Building the Kantorovich potential of four electrons on 10 sites of a triangular lattice

A finite lattice model has four electrons, at most one per site. Along two unit vectors at 60°, the sites are A (2,0), B (2,1), C (3,1), D (4,1), E (1,2), F (2,2), G (3,2), H (0,3), J (2,3), K (3,3):

   A
    B C D
   E F G
  H   J K

The softened Coulomb pair energy 180/(r + 2) is rounded to w = 60, 48, 45, 39, 36, 33, 32 at squared distances r² = 1, 3, 4, 7, 9, 12, 13. The mean occupations are ρ = A 0.6, B 0.2, C 0.4, D 0.5, E 0.2, F 0.6, G 0.4, H 0.2, J 0.4, K 0.5. A plan is a mixture of configurations (lists of occupied sites) with these means, and V is the least mean repulsion of any plan. No quantum state with these occupations has less.

The pair energies are
   B  C  D  E  F  G  H  J  K
A 60 48 39 48 45 39 39 36 32
B    60 45 60 60 48 45 45 39
C       60 48 60 60 39 48 45
D          39 48 60 33 45 48
E             60 45 60 48 39
F                60 48 60 48
G                   39 60 60
H                      45 36
J                         60

Given any potential u on the sites, call a configuration's repulsion minus its sum of u its net energy. If c is the lowest of the 210 net energies, averaging gives V ≥ c + Σ u_i ρ_i. Start from the Hartree potential Σ_{j≠i} w_ij ρ_j, rounded: u = A 141, B 196, C 190, D 166, E 184, F 181, G 194, H 157, J 181, K 161. The lowest is BEGJ, with c = 306 − 196 − 184 − 194 − 181 = −449, so V ≥ −449 + 690.1 = 241.1.

If every lowest configuration has at most k electrons in a set S, but ρ(S) > k, raising u on S by δ gains δ(ρ(S) − k), until a fuller configuration ties. Each step scans many sets for an S with a large gain. It lists the configurations that are lowest, then one that ties with them soonest and its present net energy. A site written twice counts double, and is raised by 2δ.
1. S = AF has ρ = 1.2 but gets none from BEGJ. BFGH has 1 there, at 300 − 196 − 181 − 194 − 157 = −428, so δ = 21. Now u = (162, 196, 190, 166, 184, 202, 194, 157, 181, 161), c = −449, V ≥ 266.3.
2. S = ADK has ρ = 1.6 but gets none from BEGJ, BFGH. ABGJ has 1 there, at 288 − 162 − 196 − 194 − 181 = −445, so δ = 4. Now u = (166, 196, 190, 170, 184, 202, 194, 157, 181, 165), c = −449, V ≥ 272.7.
3. S = CDFGJK has ρ = 2.8 but gets 2 from ABGJ, AEFG, AEGJ, AFGH, BDEJ, BEGJ, BFGH. ADFJ has 3 there, at 273 − 166 − 170 − 202 − 181 = −446, so δ = 3. Now u = (166, 196, 193, 173, 184, 205, 197, 157, 184, 168), c = −455, V ≥ 275.1.
4. S = CDGJK has ρ = 2.2 but gets at most 2 from ABGJ, ADFJ, AEFG, AEGJ, AFGH, BDEJ, BDFJ, BEGJ, BFGH. ACGJ has 3 there, at 291 − 166 − 193 − 197 − 184 = −449, so δ = 6. Now u = (166, 196, 199, 179, 184, 205, 203, 157, 190, 174), c = −467, V ≥ 276.3.
5. S = HK has ρ = 0.7 but gets none from ABGJ, ACGJ, ADFJ, AEGJ, BCGJ, BDEJ, BDFJ, BEGJ, CEGJ. ACFK has 1 there, at 278 − 166 − 199 − 205 − 174 = −466, so δ = 1. Now u = (166, 196, 199, 179, 184, 205, 203, 158, 190, 175), c = −467, V ≥ 277.
6. S = H has ρ = 0.2 but gets none from ABGJ, ACFK, ACGJ, ADFJ, AEGJ, BCGJ, BDEJ, BDFJ, BDFK, BEGJ, BEGK, CEGJ. BDGH has 1 there, at 270 − 196 − 179 − 203 − 158 = −466, so δ = 1. Now u = (166, 196, 199, 179, 184, 205, 203, 159, 190, 175), c = −467, V ≥ 277.2.
7. S = HJK has ρ = 1.1 but gets 1 from ABGJ, ACFK, ACGJ, ADFJ, AEGJ, BCGJ, BDEJ, BDFJ, BDFK, BDGH, BEGJ, BEGK, CEGJ. BDHJ has 2 there, at 258 − 196 − 179 − 159 − 190 = −466, so δ = 1. Now u = (166, 196, 199, 179, 184, 205, 203, 160, 191, 176), c = −468, V ≥ 277.3.
8. S = ACDDEGHJKK has ρ = 4.2 but gets at most 4 from 16 configurations. ADFK has 5 there, at 260 − 166 − 179 − 205 − 176 = −466, so δ = 2. Now u = (168, 196, 201, 183, 186, 205, 205, 162, 193, 180), c = −476, V ≥ 277.7.

The lowest configurations can now be mixed into ρ, and such a plan attains the bound:
probability | configuration | repulsion | sum of u
0.2 | ACFK | 48 + 45 + 32 + 60 + 45 + 48 = 278 | 754
0.2 | ADFJ | 39 + 45 + 36 + 48 + 45 + 60 = 273 | 749
0.2 | ADFK | 39 + 45 + 32 + 48 + 48 + 48 = 260 | 736
0.2 | CEGJ | 48 + 60 + 48 + 45 + 48 + 60 = 309 | 785
0.1 | BDGH | 45 + 48 + 45 + 60 + 33 + 39 = 270 | 746
0.1 | BGHK | 48 + 45 + 39 + 39 + 60 + 36 = 267 | 743
Hence V = 0.2·278 + 0.2·273 + 0.2·260 + 0.2·309 + 0.1·270 + 0.1·267 = 277.7, which is 67.06 below the mean field, Σ_{i<j} w_ij ρ_i ρ_j = 344.76. Relative to that 67.06, the gap was 55% initially, 7.5% after step 2, 2.1% after step 4, 0.75% after step 6 and 0.60% after step 7.

Since c doesn't depend on ρ, the same u is a tangent bound for every other density:
charge moved | tangent bound | exact | an optimal plan
0.1 from H to C | 277.7 + 0.1·39 = 281.6 | 281.6 | 0.2 ACFK + 0.2 ADFK + 0.2 CEGJ + 0.1 ACGJ + 0.1 ADFJ + 0.1 BDFK + 0.1 BDGH
0.1 from H to G | 277.7 + 0.1·43 = 282 | 282.2 | 0.2 ADFK + 0.2 CEGJ + 0.1 ACFK + 0.1 ACGJ + 0.1 ADFJ + 0.1 AFGK + 0.1 BDFK + 0.1 BDGH
0.3 from G to B | 277.7 − 0.3·9 = 275 | 276.1 | 0.4 ACFK + 0.2 BDEJ + 0.1 ABFK + 0.1 ADFJ + 0.1 BDGH + 0.1 BDHJ
0.4 from K to A | 277.7 − 0.4·12 = 272.9 | 277.1 | 0.3 ADFJ + 0.2 ACEG + 0.1 ABDJ + 0.1 ABFG + 0.1 ACFK + 0.1 ACGH + 0.1 ADFH